(s + p)⊗t₁ᵤ pseudo-Jahn–Teller model: bounds on ⟨N⟩

A level |s⟩ (σz = −1) and three degenerate levels |i⟩ (σz = +1) are mixed by three degenerate vibrations aᵢ. Their number of quanta, N = Σaᵢ†aᵢ, has no cut-off, and in units of one quantum
H = N + 0.5σz + 1.5Σᵢ(|s⟩⟨i| + |i⟩⟨s|)(aᵢ + aᵢ†).
Enclose ⟨N⟩ in the lowest of the states that H connects to |s⟩ with no quanta.

Bounds are rounded outwards (lower ones down, upper ones up), and pivots are rounded down. Widths come from the printed numbers.

Rotations and reflections leave one state for each N: (Σaᵢ†²)ʲ on the starting state for N = 2j, and Σaᵢ†|i⟩⟨s| on that for N = 2j+1. Raising an |s⟩ state gives Σaᵢaᵢ† = N + 3 as the squared norm, and lowering it gives N. In this chain d(n) = ⟨n|H|n⟩ and β(n) = ⟨n−1|H|n⟩², counting sites from 0.
d(2j) = 2j − 0.5, β(2j) = 2.25(2j).
d(2j+1) = (2j+1) + 0.5 = 2j + 1.5, β(2j+1) = 2.25(2j+3).
Thus d = −0.5, 1.5, 1.5, 3.5, 3.5, 5.5, 5.5, 7.5, … and β = 0, 6.75, 4.5, 11.25, 9, 15.75, 13.5, 20.25, ….

The lowest state is a trial state for H + εN, whose lowest level therefore obeys E(ε) ≤ E(0) + ε⟨N⟩. So E(0) is needed from above, and E(±ε) from below. The state ψ = (196, −200, 197, −147, 104, −64, 37, −20, 10, −5, 2) has Σψ² = 155644 and Σdψ² = −19208 + 60000 + 58213.5 + 75631.5 + 37856 + 22528 + 7529.5 + 3000 + 750 + 237.5 + 38 = 246576, and the links subtract 2(39200√6.75 + 39400√4.5 + 28959√11.25 + 15288√9 + 6656√15.75 + 2368√13.5 + 740√20.25 + 200√18 + 50√24.75 + 10√22.5) ≥ 736021, so ⟨H⟩ ≤ (246576 − 736021)/155644 ≤ −3.1446. Its own value of N, (40000 + 77618 + 64827 + 43264 + 20480 + 8214 + 2800 + 800 + 225 + 40)/155644 ≈ 1.66, is no bound.

For ε = 0.05, d(2j) = 2.1j − 0.5 and d(2j+1) = 2.1j + 1.55. For any weight q > 0, a link can lower the energy by at most qψ(n)² + (β/q)ψ(n−1)², by a completed square. So H ≥ diag R, with R(n) = d(n) − q(n) − β(n+1)/q(n+1) and q(0) = 0. The weights q(2j) = 0.75(2j) and q(2j+1) = 0.75(2j+3) give
R(2j) = 2.1j − 0.5 − 0.75(2j) − 3 = 0.6j − 3.5,
R(2j+1) = 2.1j + 1.55 − 0.75(2j+3) − 3 = 0.6j − 3.7.
Beyond site 10, R(n) ≥ R(11) = −0.7 ≥ x = −3.0662, so there the pivots of H − x, eliminated inwards by p(n) = d(n) − x − β(n+1)/p(n+1), are at least q(n). From q(11) = 9.75, rounding down:
p(10): 13.0662 − 29.25/9.75 → 10.0662
p(9): 13.0162 − 22.5/10.0662 → 10.7809
p(8): 10.9662 − 24.75/10.7809 → 8.6704
p(7): 10.9162 − 18/8.6704 → 8.8401
p(6): 8.8662 − 20.25/8.8401 → 6.5755
p(5): 8.8162 − 13.5/6.5755 → 6.7631
p(4): 6.7662 − 15.75/6.7631 → 4.4373
p(3): 6.7162 − 9/4.4373 → 4.6879
p(2): 4.6662 − 11.25/4.6879 → 2.2664
p(1): 4.6162 − 4.5/2.2664 → 2.6306
p(0): 2.5662 − 6.75/2.6306 → 0.0002
All are positive, so E(0.05) ≥ −3.0662.

For ε = −0.05, d(2j) = 1.9j − 0.5 and d(2j+1) = 1.9j + 1.45. The same q gives R(2j) = 0.4j − 3.5 and R(2j+1) = 0.4j − 3.8. Beyond site 10, R(n) ≥ R(11) = −1.8 ≥ x = −3.2327, and from q(11) = 9.75:
p(10): 12.2327 − 29.25/9.75 → 9.2327
p(9): 12.2827 − 22.5/9.2327 → 9.8457
p(8): 10.3327 − 24.75/9.8457 → 7.8189
p(7): 10.3827 − 18/7.8189 → 8.0805
p(6): 8.4327 − 20.25/8.0805 → 5.9266
p(5): 8.4827 − 13.5/5.9266 → 6.2048
p(4): 6.5327 − 15.75/6.2048 → 3.9943
p(3): 6.5827 − 9/3.9943 → 4.3294
p(2): 4.6327 − 11.25/4.3294 → 2.0341
p(1): 4.6827 − 4.5/2.0341 → 2.4704
p(0): 2.7327 − 6.75/2.4704 → 0.0003
So E(−0.05) ≥ −3.2327.

Hence ⟨N⟩ ≥ (−3.0662 + 3.1446)/0.05 = 1.568 and ⟨N⟩ ≤ (−3.1446 + 3.2327)/0.05 = 1.762. With more digits in the energies, and ⟨N⟩ ≈ 1.66 as the scale:
last site kept | ε | lower | upper | width/⟨N⟩
5 | ±0.1 | 0.93 | 2.59 | 1.0
5 | ±0.01 | −4.8 | 8.3 | 7.9
5 | ±0.001 | −64 | 67 | 79
10 | ±0.1 | 1.49 | 1.87 | 0.23
10 | ±0.01 | 1.633 | 1.686 | 0.032
10 | ±0.001 | 1.57 | 1.75 | 0.11
17 | ±0.1 | 1.49 | 1.87 | 0.23
17 | ±0.01 | 1.641 | 1.678 | 0.022
17 | ±0.001 | 1.6571 | 1.6609 | 0.0023

The curvature −E″(0) ≈ 3.6 adds about 3.6|ε| to the width at small ε, while errors in the energies are divided by |ε|. From the row with last site 17 and ε = ±0.001, 1.6571 ≤ ⟨N⟩ ≤ 1.6609.